H₄³⁺ as a square: a lower bound from the local energy of a combination of Slater functions

An electron moves around these fixed nuclei, with positions (x, y, z) in bohr:
  1: charge 1 at (0.5, 0.5, 0)
  2: charge 1 at (−0.5, 0.5, 0)
  3: charge 1 at (−0.5, −0.5, 0)
  4: charge 1 at (0.5, −0.5, 0)
E is the ground-state energy. In atomic units, without the constant repulsion between the nuclei, H = −∇²/2 + V, where V is the sum over the nuclei of −(charge)/(distance from the nucleus). Write Δ for ∇².
A variational calculation with many Gaussians gives E ≈ −3.4035 (computed). The task is to prove a lower bound without a basis set.

Terms that are alike share a coefficient, and are written as sums:
  Σ is over all the nuclei
  Σ_K is over the pairs (1, 2), (1, 4), (2, 3) and (3, 4), 1.0 apart
  Σ_L is over the pairs (1, 3) and (2, 4), 1.4 apart
  Σ_T is over the triples (1, 2, 3), (1, 4, 3), (2, 1, 4) and (2, 3, 4)
Inside a sum, a, b and d are the electron's distances from the first, second and third nucleus. So |∇a| = 1 and Δa = 2/a, and c = ∇a·∇b is the cosine of the angle between the directions to the two nuclei. Also r² = x² + y² + z².

For a positive function P, which may have cusps but no kink across a surface, the local energy of φ = P is
  W = Hφ/φ = V − ΔP/(2P).
For any state ψ, integration by parts gives ⟨ψ|H − W|ψ⟩ = ∫|∇ψ − ψ∇φ/φ|²/2 ≥ 0, so E ≥ inf W (Barta's inequality). If P is a linear combination of fixed functions, W ≥ a given bound is one linear constraint on the coefficients for each point, so the best bound comes from linear programs, and needs no integrals. Only a few constraints are active. Adding a multiple of f to P changes W at the rate ((V − W)f − Δf/2)/P. The sum of these rates, weighted by the active constraints' Lagrange multipliers, is the rate at which the best bound starts to change, so it gives the coefficient's sign. The exception is an f that outgrows P far away, as a negative coefficient would then make P negative. Limits are for ε → 0⁺. Where W diverges, the constraint is that its leading coefficient is not negative, and the rates are those of that coefficient. The rates use the printed coefficients. Multipliers and optimized values are only computed. The multipliers add up to 1, apart from those where W diverges, and negligible ones are left out. “Proved” means that P > 0 and W ≥ the bound were verified for all configurations by interval arithmetic on boxes, with 1/r as a coordinate far away, and with each pole bounded through its coefficient. Proved bounds are rounded down, and the gaps and their percentages come from the bounds and E as printed.

Far away, W tends to −k²/2 if P falls off as exp(−kr), so the bound can only approach E if k ≤ √(−2E) ≈ 2.61. Start with equal orbitals on all the nuclei, P = Σ(exp(−2.5a)). At a nucleus, W has a pole with coefficient 2.5/P minus the charge. For one nucleus of each kind:
  nucleus 1: P ≈ 1.193, coefficient 1.096
No pole is negative, and E ≥ −5.25 is proved, which leaves a gap of 1.8 to the computed E. W is lowest at (0, 0, 0), 0.71 from nuclei 1, 2, 3 and 4, which is constraint (1).

Each new term comes from a scan of simple ones, with exponents and constants sized from the variational calculation. Every candidate in turn is added, with all the coefficients roughly optimized, and is set aside if that fails or makes them very large. One of the rest is picked by how close its bound comes to the computed E, with a penalty for a long formula. The other candidates shown are sampled afterwards, favouring those that gain, but leaving out any that beat it or nearly tie. Pairs of the candidates shown are tried too, though some may be skipped. A pair is kept only if it looks clearly better than those tried that include the term picked and have no tiny coefficient. The search also tries dropping a term that it added earlier. These tries are reported only when they are adopted.

Round 1. About 50 candidates are tried for a term βf, including these:
  f = r² exp(−2.5√(2 + r²)), Δf = (6 + 6.25r⁴/(2 + r²) + 2.5r⁴/((2 + r²)√(2 + r²)) − 17.5r²/√(2 + r²)) exp(−2.5√(2 + r²)). It outgrows P far away, so β ≥ 0.
  f = Σ_L((a − b) exp(−2.5a) + (b − a) exp(−2.5b)), Δf = Σ_L((2/a − 2/b − 10 + 5b/a + 6.25a − 6.25b + 5c) exp(−2.5a) + (−2/a + 2/b − 10 + 5a/b − 6.25a + 6.25b + 5c) exp(−2.5b)).
  f = exp(−2.5√(0.5 + r²)), Δf = (6.25r²/(0.5 + r²) + 2.5r²/((0.5 + r²)√(0.5 + r²)) − 7.5/√(0.5 + r²)) exp(−2.5√(0.5 + r²)).
  f = r² exp(−2.5√(0.5 + r²)), Δf = (6 + 6.25r⁴/(0.5 + r²) + 2.5r⁴/((0.5 + r²)√(0.5 + r²)) − 17.5r²/√(0.5 + r²)) exp(−2.5√(0.5 + r²)). It outgrows P far away, so β ≥ 0.
  f = Σ_T(exp(−0.84a − 0.84b − 0.84d)).
With all the coefficients optimized again:
  f | rate at (1) | best β | bound
  r² exp(−2.5√(2 + r²)) | −0.13 | no gain (meaning under about 1% of what is left to gain)
  Σ_L((a − b) exp(−2.5a) + (b − a) exp(−2.5b)) | 5.0 | 0.35 | −3.76
  exp(−2.5√(0.5 + r²)) | 1.2 | 10 | −3.86
  r² exp(−2.5√(0.5 + r²)) | −0.75 | no gain
  Σ_T(exp(−0.84a − 0.84b − 0.84d)) | 2.8 | 5.5 | −3.73
Keep Σ_T(exp(−0.84a − 0.84b − 0.84d)), so that P = Σ(exp(−2.5a)) + β Σ_T(exp(−0.84a − 0.84b − 0.84d)).
With β = 5, E ≥ −3.74 is proved, which leaves a gap of 0.34.
At the optimum, the active constraint is:
  (1) (0.1, 1.4, 0), 0.98 from nucleus 1: multiplier 1

Round 2. About 50 candidates are tried for a term γf, including these:
  f = Σ_L(exp(−2.5b)/(2 + a) + exp(−2.5a)/(2 + b)), Δf = Σ_L((−5/(a(2 + b)) + 6.25/(2 + b) − 2/(b(2 + b)²) + 5c/(2 + b)² + 2/(2 + b)³) exp(−2.5a) + (−5/(b(2 + a)) + 6.25/(2 + a) − 2/(a(2 + a)²) + 5c/(2 + a)² + 2/(2 + a)³) exp(−2.5b)).
  f = Σ_L(exp(−2.5a − 1.25b) + exp(−1.25a − 2.5b)), Δf = Σ_L((−5/a − 2.5/b + 1.5625(5 + 4c)) exp(−2.5a − 1.25b) + (−2.5/a − 5/b + 1.5625(5 + 4c)) exp(−1.25a − 2.5b)).
  f = Σ_T((a + b + d) exp(−0.84a − 0.84b − 0.84d)).
  f = Σ(a² exp(−2.5a)), Δf = Σ((6 − 15a + 6.25a²) exp(−2.5a)). It outgrows P far away, so γ ≥ 0.
With all the coefficients optimized again:
  f | rate at (1) | best γ | bound
  Σ_L(exp(−2.5b)/(2 + a) + exp(−2.5a)/(2 + b)) | −0.029 | −2.7 | −3.49
  Σ_L(exp(−2.5a − 1.25b) + exp(−1.25a − 2.5b)) | −0.064 | −2.8 | −3.54
  Σ_T((a + b + d) exp(−0.84a − 0.84b − 0.84d)) | 0.60 | 0.65 | −3.51
  Σ(a² exp(−2.5a)) | 0.57 | 0.47 | −3.62
Keep Σ_L(exp(−2.5b)/(2 + a) + exp(−2.5a)/(2 + b)), so that P = Σ(exp(−2.5a)) + β Σ_T(exp(−0.84a − 0.84b − 0.84d)) + γ Σ_L(exp(−2.5b)/(2 + a) + exp(−2.5a)/(2 + b)).
With γ = −2.73 and β = 1.44, E ≥ −3.492 is proved, which leaves a gap of 0.089.
At the optimum, the active constraints are:
  (1) (0, 0.8, 0.7), 0.91 from nuclei 1 and 2: multiplier 0.83
  (2) (0.37, 0.37, 0), 0.18 from nucleus 1: multiplier 0.17

Round 3. So far k = 2.5. Try other values in P = Σ(exp(−ka)) + β Σ_T(exp(−ka/3 − kb/3 − kd/3)) + γ Σ_L(exp(−kb)/(2 + a) + exp(−ka)/(2 + b)), with k/3 rounded up to two digits, optimizing the coefficients for each:
  k = 1.8: set aside (meaning that the optimization failed, or made a coefficient far larger)
  k = 2: set aside
  k = 2.2: set aside
  k = 2.4: −3.475
  k = 2.5: −3.491
  k = 2.6: −3.581
Keep k = 2.4, so that P = Σ(exp(−2.4a)) + β Σ_T(exp(−0.8a − 0.8b − 0.8d)) + γ Σ_L(exp(−2.4b)/(2 + a) + exp(−2.4a)/(2 + b)).
With γ = −2.33 and β = 1.8, E ≥ −3.476 is proved, which leaves a gap of 0.073.
At the optimum, the active constraints are:
  (1) (0.43, 0.43, 0.37), 0.38 from nucleus 1: multiplier 0.76
  (2) (1, 0, 0), 0.71 from nuclei 1 and 4: multiplier 0.24

Round 4. About 45 candidates are tried for a term δf, including these:
  f = Σ_L(exp(−2a − 2b)), Δf = Σ_L((−4/a − 4/b + 8 + 8c) exp(−2a − 2b)).
  f = Σ_L(ab exp(−2a − 2b)), Δf = Σ_L((2a/b + 2b/a − 8a − 8b + 2c + 8ab − 4ac − 4bc + 8abc) exp(−2a − 2b)).
  f = Σ_K(ab exp(−2a − 2b)), Δf = Σ_K((2a/b + 2b/a − 8a − 8b + 2c + 8ab − 4ac − 4bc + 8abc) exp(−2a − 2b)).
  f = Σ(a² exp(−2.4a)), Δf = Σ((6 − 14.4a + 5.76a²) exp(−2.4a)). It outgrows P far away, so δ ≥ 0.
  f = Σ_L((a − b) exp(−2.4a) + (b − a) exp(−2.4b)), Δf = Σ_L((2/a − 2/b − 9.6 + 4.8b/a + 5.76a − 5.76b + 4.8c) exp(−2.4a) + (−2/a + 2/b − 9.6 + 4.8a/b − 5.76a + 5.76b + 4.8c) exp(−2.4b)).
With all the coefficients optimized again:
  f | rates at (1), (2) | weighted sum | best δ | bound
  Σ_L(exp(−2a − 2b)) | −0.012, −0.076 | −0.027 | −1.7 | −3.457
  Σ_L(ab exp(−2a − 2b)) | 0.0051, 0.030 | 0.011 | 0.33 | −3.473
  Σ_K(ab exp(−2a − 2b)) | 0.011, 0.13 | 0.040 | 0.70 | −3.458
  Σ(a² exp(−2.4a)) | −0.58, 0.17 | −0.4 | no gain
  Σ_L((a − b) exp(−2.4a) + (b − a) exp(−2.4b)) | 0.080, 0.40 | 0.16 | 0.13 | −3.443
Keep Σ_L((a − b) exp(−2.4a) + (b − a) exp(−2.4b)), so that P = Σ(exp(−2.4a)) + β Σ_T(exp(−0.8a − 0.8b − 0.8d)) + γ Σ_L(exp(−2.4b)/(2 + a) + exp(−2.4a)/(2 + b)) + δ Σ_L((a − b) exp(−2.4a) + (b − a) exp(−2.4b)).
With δ = 0.13, γ = −1.88 and β = 0.93, E ≥ −3.445 is proved, which leaves a gap of 0.042.
At the optimum, the active constraints are:
  (1) (0.9, 0, 0), 0.64 from nuclei 1 and 4: multiplier 0.77
  (2) (0, 0, 0.5), 0.87 from nuclei 1, 2, 3 and 4: multiplier 0.19
  (3) (0.45, 0.45, 0), 0.071 from nucleus 1: multiplier 0.04

Round 5. About 45 candidates are tried for a term ηf, including these:
  f = Σ_L(exp(−2.4a − 1.2b) + exp(−1.2a − 2.4b)), Δf = Σ_L((−4.8/a − 2.4/b + 1.44(5 + 4c)) exp(−2.4a − 1.2b) + (−2.4/a − 4.8/b + 1.44(5 + 4c)) exp(−1.2a − 2.4b)).
  f = Σ(a³ exp(−2.4a)), Δf = Σ((12a − 19.2a² + 5.76a³) exp(−2.4a)). It outgrows P far away, so η ≥ 0.
  f = Σ_K((a² − b²) exp(−6a) + (b² − a²) exp(−6b)), Δf = Σ_K((−36a + 12b²/a + 36a² − 36b² + 24bc) exp(−6a) + (12a²/b − 36b − 36a² + 24ac + 36b²) exp(−6b)).
  f = Σ_K((a + b)² exp(−1.2a − 1.2b)), Δf = Σ_K((4(a + b)/a − 2.4(a + b)²/a + 4(a + b)/b − 2.4(a + b)²/b + 4(1 + c) − 9.6(1 + c)(a + b) + 2.88(1 + c)(a + b)²) exp(−1.2a − 1.2b)). It outgrows P far away, so η ≥ 0.
  f = Σ_L((a − b)² exp(−1.2a − 1.2b)), Δf = Σ_L((4(a − b)/a − 2.4(a − b)²/a − 4(a − b)/b − 2.4(a − b)²/b + 4(1 − c) + 2.88(1 + c)(a − b)²) exp(−1.2a − 1.2b)).
  f = Σ(exp(−2.4a)/(1 + a)), Δf = Σ((−4.8/(a(1 + a)) + 5.76/(1 + a) − 2/(a(1 + a)²) + 4.8/(1 + a)² + 2/(1 + a)³) exp(−2.4a)).
One more from the sample is left out, because its weighted sum of rates is unreliable.
With all the coefficients optimized again:
  f | rates at (1), (2), (3) | weighted sum | best η | bound
  Σ_L(exp(−2.4a − 1.2b) + exp(−1.2a − 2.4b)) | −0.26, 0.095, 3.2 | −0.054 | −0.39 | −3.436
  Σ(a³ exp(−2.4a)) | −0.90, −0.49, −4.5 | −0.97 | no gain
  Σ_K((a² − b²) exp(−6a) + (b² − a²) exp(−6b)) | 1.7, 0.48, −60 | −1.0 | −0.0038 | −3.441
  Σ_K((a + b)² exp(−1.2a − 1.2b)) | −0.81, −0.43, −27 | −1.8 | no gain
  Σ_L((a − b)² exp(−1.2a − 1.2b)) | −0.0080, −1.0, 7.7 | 0.11 | 0.063 | −3.441
  Σ(exp(−2.4a)/(1 + a)) | −0.72, −0.94, 23 | 0.19 | 0.028 | −3.440
Keep Σ_L(exp(−2.4a − 1.2b) + exp(−1.2a − 2.4b)), so that P = Σ(exp(−2.4a)) + β Σ_T(exp(−0.8a − 0.8b − 0.8d)) + γ Σ_L(exp(−2.4b)/(2 + a) + exp(−2.4a)/(2 + b)) + δ Σ_L((a − b) exp(−2.4a) + (b − a) exp(−2.4b)) + η Σ_L(exp(−2.4a − 1.2b) + exp(−1.2a − 2.4b)).
With η = −0.4, δ = 0.15, γ = −1.258 and β = 1.35, E ≥ −3.437 is proved, which leaves a gap of 0.034.
At the optimum, the active constraints are:
  (1) (1, 0, 0), 0.71 from nuclei 1 and 4: multiplier 0.8
  (2) (0, 0, 0), 0.71 from nuclei 1, 2, 3 and 4: multiplier 0.16
  (3) (0.45, 0.45, 0), 0.071 from nucleus 1: multiplier 0.04

Round 6. About 40 candidates are tried for a term ζf, including these:
  f = Σ_K(ab exp(−1.2a − 1.2b)), Δf = Σ_K((2a/b + 2b/a − 2.4a(2 + c) − 2.4b(2 + c) + 2c + 2.88ab(1 + c)) exp(−1.2a − 1.2b)). It outgrows P far away, so ζ ≥ 0.
  f = Σ(a² exp(−4a)), Δf = Σ((6 − 24a + 16a²) exp(−4a)).
  f = Σ_K(ab exp(−2a − 2b)).
  f = Σ_K(b² exp(−2.4a) + a² exp(−2.4b)), Δf = Σ_K((6 − 4.8b²/a + 5.76b² − 9.6bc) exp(−2.4a) + (6 − 4.8a²/b + 5.76a² − 9.6ac) exp(−2.4b)). It outgrows P far away, so ζ ≥ 0.
With all the coefficients optimized again:
  f | rates at (1), (2), (3) | weighted sum | best ζ | bound
  Σ_K(ab exp(−1.2a − 1.2b)) | 0.24, −0.25, −7.7 | −0.16 | no gain
  Σ(a² exp(−4a)) | 0.21, 0.071, −2.0 | 0.099 | 0.37 | −3.427
  Σ_K(ab exp(−2a − 2b)) | 0.14, 0.10, −2.7 | 0.02 | 0.52 | −3.425
  Σ_K(b² exp(−2.4a) + a² exp(−2.4b)) | −0.0020, −4.5, 8.4 | −0.39 | no gain
Keep Σ_K(ab exp(−2a − 2b)), so that P = Σ(exp(−2.4a)) + β Σ_T(exp(−0.8a − 0.8b − 0.8d)) + γ Σ_L(exp(−2.4b)/(2 + a) + exp(−2.4a)/(2 + b)) + δ Σ_L((a − b) exp(−2.4a) + (b − a) exp(−2.4b)) + η Σ_L(exp(−2.4a − 1.2b) + exp(−1.2a − 2.4b)) + ζ Σ_K(ab exp(−2a − 2b)).
With ζ = 0.5, η = −0.54, δ = 0.18, γ = −0.45 and β = 1.41, E ≥ −3.426 is proved, which leaves a gap of 0.023.

In all, P = Σ(exp(−2.4a)) + 1.41 Σ_T(exp(−0.8a − 0.8b − 0.8d)) − 0.45 Σ_L(exp(−2.4b)/(2 + a) + exp(−2.4a)/(2 + b)) + 0.18 Σ_L((a − b) exp(−2.4a) + (b − a) exp(−2.4b)) − 0.54 Σ_L(exp(−2.4a − 1.2b) + exp(−1.2a − 2.4b)) + 0.5 Σ_K(ab exp(−2a − 2b))
gives E ≥ −3.426. The gap is 0.66% of the binding energy, −E.